Two bosons and an impurity in a one-dimensional trap

Two identical bosons A of mass 3 and an atom B of mass 4 move on a continuous line, each in a harmonic trap with ħ = ω = 1. Pairs repel by gδ(x − x′), with g(AA) = 1 and g(AB) = 1. E is the third level of odd parity of the internal motion, without the centre of mass's ½.

Bounds are rounded outwards (lower ones down, upper ones up). Gaps come from the printed numbers.

In mass-scaled coordinates this is a plane oscillator, where a pair of reduced mass μ makes a δ line of strength γ = g√μ: 1√(3/2) = 1.2247 for AA and 1√(12/7) = 1.3093 for AB. Each ordering fills a wedge of angle φ, with cos²φ = (3/2) × (12/7)/3² = 2/7 (57.688°) for AAB and cos²φ = (12/7) × (12/7)/4² = 9/49 (64.623°) for ABA. Free levels are 2, 4, 4, 6, 6, 6, 8, 8, …, and hard cores on all three pairs give 1 + 360°/64.623° in ABA, so 4 ≤ E ≤ 6.571.

In the free states with (3, 0) and (1, 2) quanta along and across AA, √π V = 1.2247 × [[1, 0], [0, 1/2]] + 2 × 1.3093 × [[83/343, −0.1010], [−0.1010, 214/343]] ≈ [[1.858, −0.264], [−0.264, 2.246]], with eigenvalues 1.724 and 2.380, so first order estimates 4 + 2.380/√π = 5.343.

Weinstein weakens each line by letting it act on only n Hermite modes. With G their free resolvent, each negative eigenvalue of 1/γ + G(ε) is a level lifted above ε. Take ε = 4.49 and the mode x exp(−x²/2), which leaves 2.99 for the motion across. On one line G = Γ(−1.245)/2Γ(−0.745) = −0.4192. Between lines whose directions differ by θ, √π G = Σⱼ C(2j, j) 4⁻ʲ cos²ʲ⁻¹θ (cos²θ − 2j sin²θ)/(2j + 2 − ε):
AA and AB, θ = 57.688°: √(2/7) × [−1/2.49 + (4/7)/0.49 − (27/98)/1.51 − (5/49)/3.51 − (95/2744)/5.51 + …], so the whole series gives G = 0.1643
AB and the other AB, θ = 180° − 64.623°: −√(9/49) × [−1/2.49 + (71/98)/0.49 − (4077/19208)/1.51 − 0.0497/3.51 − 0.0108/5.51 + …], so G = −0.2224.
On AA and the normalized sum of the AB modes (whose coupling to AA gains √2), 1/γ + G = [[0.8165 − 0.4192, 0.2324], [0.2324, 0.7638 − 0.4192 − 0.2224]], with eigenvalues −0.010 and 0.530. Of three free levels under 4.49, two can stay, so E ≥ 4.49. At 4.54, [[0.461, 0.187], [0.187, 0.218]] lifts zero of three, too few.

Rayleigh–Ritz with polynomials in each wedge's polar coordinates gives upper bounds. Gaps are relative to the shift from 4, about 1.01.
n | trial functions | lower | upper | gap | time
1 | hard cores | 4.49 | 6.58 | 207% | 40 ms
2 | 12 | 4.99 | 5.35 | 36% | 40 ms
4 | 40 | 5.005662 | 5.005725 | 0.0062% | 50 ms
8 | 84 | 5.00569401 | 5.00569476 | 7.4×10⁻⁵% | 70 ms
So 5.00569401 ≤ E ≤ 5.00569476. Eight modes give 4.722 without AA (whose trial ⟨V⟩ is 0.211) and 4.447 without AB (whose trial ⟨V⟩ is 0.517).

The same methods enclose the other low levels of this symmetry.
level | free | bounds (lower at n = 8) | all cores hard
lowest | 2 | [2.802271, 2.802296] | 1 + 180°/57.688° ≈ 4.120 in AAB
second | 4 | [4.713340, 4.713416] | 3 + 180°/57.688° ≈ 6.120 in AAB
fourth | 6 | [6.314736, 6.314738] | 1 + 360°/57.688° ≈ 7.240 in AAB
fifth | 6 | [6.65423, 6.65440] | 5 + 180°/57.688° ≈ 8.120 in AAB
sixth | 6 | [6.946123, 6.946129] | 3 + 360°/64.623° ≈ 8.571 in ABA

Scaling all couplings:
g(AA), g(AB) | lower at n = 16 | upper
0.1, 0.1 | 4.1303481 | 4.1303482
0.5, 0.5 | 4.5794433 | 4.5794434
2, 2 | 5.5514215 | 5.5514217
10, 10 | 6.3792636 | 6.3792638